The hyperfine ground state of a trapped electron with 98 nuclei

A spin 1/2, S₁, has H = Σ A S₁·I (model values, MHz) with 6 × ¹⁹F (I = 1/2, A = 60), 6 × ²³Na (I = 3/2, A = 40), 6 × ³⁹K (I = 3/2, A = 30), 8 × ²³Na (I = 3/2, A = 15), 12 × ¹⁹F (I = 1/2, A = 8), 12 × ³⁹K (I = 3/2, A = 4), 24 × ³⁵Cl (I = 3/2, A = 2) and 24 × ³⁵Cl (I = 3/2, A = 1). Bound the lowest energy E₀.

Bounds are rounded outwards (lower ones down, upper ones up), term by term in the sums for δ. Errors come from the printed bounds.

E₀ is at least the sum of the minima of H's parts, and for spins a ≤ b a dot product lies between −a(b+1) and ab. Nucleus by nucleus, E₀ ≥ −6×60×(1/2)×(1/2 + 1) − 6×40×(1/2)×(3/2 + 1) − 6×30×(1/2)×(3/2 + 1) − 8×15×(1/2)×(3/2 + 1) − 12×8×(1/2)×(1/2 + 1) − 12×4×(1/2)×(3/2 + 1) − 24×2×(1/2)×(3/2 + 1) − 24×1×(1/2)×(3/2 + 1) = −1167.

Call the groups' total spins S₂ to S₉. A star of bonds has no sign problem, so by Perron–Frobenius the ground state has each at its largest size, K = 6×1/2 = 3 for S₂, 6×3/2 = 9 for S₃, 6×3/2 = 9 for S₄, 8×3/2 = 12 for S₅, 12×1/2 = 6 for S₆, 12×3/2 = 18 for S₇, 24×3/2 = 36 for S₈ and 24×3/2 = 36 for S₉. Lieb–Mattis gives its total spin, S = |3 + 9 + 9 + 12 + 6 + 18 + 36 + 36 − 1/2| = 257/2. The collinear state gives E₀ ≤ −(1/2)×(60×3 + 40×9 + 30×9 + 15×12 + 8×6 + 4×18 + 2×36 + 1×36) = −609, and group by group E₀ ≥ −60×(1/2)×(3 + 1) − 40×(1/2)×(9 + 1) − 30×(1/2)×(9 + 1) − 15×(1/2)×(12 + 1) − 8×(1/2)×(6 + 1) − 4×(1/2)×(18 + 1) − 2×(1/2)×(36 + 1) − 1×(1/2)×(36 + 1) = −689.

Slice the couplings into nested layers, each with one coupling to a sum of spins S(…):
  20 S₁·S₂ ≥ −20×(1/2)×(3 + 1) = −40
  10 S₁·S(2,3) ≥ −10×(1/2)×(12 + 1) = −65
  15 S₁·S(2,3,4) ≥ −15×(1/2)×(21 + 1) = −165
  7 S₁·S(2,3,4,5) ≥ −7×(1/2)×(33 + 1) = −119
  4 S₁·S(2…6) ≥ −4×(1/2)×(39 + 1) = −80
  2 S₁·S(2…7) ≥ −2×(1/2)×(57 + 1) = −58
  S₁·S(2…8) ≥ −1×(1/2)×(93 + 1) = −47
  S₁·S(2…9) ≥ −1×(1/2)×(129 + 1) = −65
So E₀ ≥ −639.

For spin 1/2 and A > 0 the ground state has every group up and the central spin down, mixed with single flip-flops. Its energy is −ΣAK/2 − δ, where the secular equation reads δ = Σ A²K/(2ΣAK + 2δ − A). Here 2ΣAK = 2436 and A²K = 60²×3 = 10800, 40²×9 = 14400, 30²×9 = 8100, 15²×12 = 2700, 8²×6 = 384, 4²×18 = 288, 2²×36 = 144, 1²×36 = 36. The right side falls with δ, so upper and lower bounds alternate, starting from half the largest A:
  δ ≤ 30 gives δ ≥ 10800/2436 + 14400/2456 + 8100/2466 + 2700/2481 + 384/2488 + 288/2492 + 144/2494 + 36/2495 ≥ 4.43 + 5.86 + 3.28 + 1.08 + 0.15 + 0.11 + 0.05 + 0.01 = 14.97
  δ ≥ 14.97 gives δ ≤ 10800/2405.94 + 14400/2425.94 + 8100/2435.94 + 2700/2450.94 + 384/2457.94 + 288/2461.94 + 144/2463.94 + 36/2464.94 ≤ 4.49 + 5.94 + 3.33 + 1.11 + 0.16 + 0.12 + 0.06 + 0.02 = 15.23
  δ ≤ 15.23 gives δ ≥ 10800/2406.46 + 14400/2426.46 + 8100/2436.46 + 2700/2451.46 + 384/2458.46 + 288/2462.46 + 144/2464.46 + 36/2465.46 ≥ 4.487 + 5.934 + 3.324 + 1.101 + 0.156 + 0.116 + 0.058 + 0.014 = 15.19
  δ ≥ 15.19 gives δ ≤ 10800/2406.38 + 14400/2426.38 + 8100/2436.38 + 2700/2451.38 + 384/2458.38 + 288/2462.38 + 144/2464.38 + 36/2465.38 ≤ 4.489 + 5.935 + 3.325 + 1.102 + 0.157 + 0.117 + 0.059 + 0.015 = 15.199
So E₀ ≥ −(2436/4 + 15.199) = −624.199, and E₀ ≤ −624.19.

From above, couple spins of sizes a and b to c (a ⊗ b → c), step by step. In a coupled state Sᵢ acts as gᵢS(X) (projection theorem), with g = 1 at first. Joining X to Y adds the energy G times the product S(X)·S(Y), where G = Σ A gᵢgⱼ over the bonds between them:
  Align S(2,3,4,5) to 33: g = 1/11 for spin 3, 3/11 for spin 9 and 4/11 for spin 12.
  Align S(6,7,8,9) to 96: g = 1/16 for spin 6, 3/16 for spin 18 and 3/8 for spin 36.
  S₁ with S(2,3,4,5), 1/2 ⊗ 33 → 65/2: product (1088.75 − 0.75 − 1122)/2 = −17, G = 60×(1/11) + 40×(3/11) + 30×(3/11) + 15×(4/11) = 30, energy −510; g scales by (0.75 − 17)/1088.75 = −1/67 and 68/67.
  S(1…5) with S(6,7,8,9), 65/2 ⊗ 96 → 257/2: product (16640.75 − 1088.75 − 9312)/2 = 3120, G = 8×(−1/67)×(1/16) + 4×(−1/67)×(3/16) + 2×(−1/67)×(3/8) + 1×(−1/67)×(3/8) = −19/536, energy −7410/67.
So E₀ ≤ −510 − 7410/67 = −41580/67, with S = 257/2.

Diagonalizing 9 states certifies −624.1950 ≤ E₀ ≤ −624.1949 MHz. Measured from the upper end, and relative to the 15.1949 that it gains below the collinear state, the errors are 3572% for nuclei, 426% for groups, 97.4% for layers, 0.027% for δ's lower bound on E₀ and 24% for the coupled state. At total Sᶻ = 257/2, ⟨Sᶻ⟩ ≈ −0.488 for S₁, 2.996 for S₂, 8.995 for S₃, 8.997 for S₄, 11.999 for S₅, 6.000 for S₆, 18.000 for S₇, 36.000 for S₈ and 36.000 for S₉, which add up to it apart from rounding.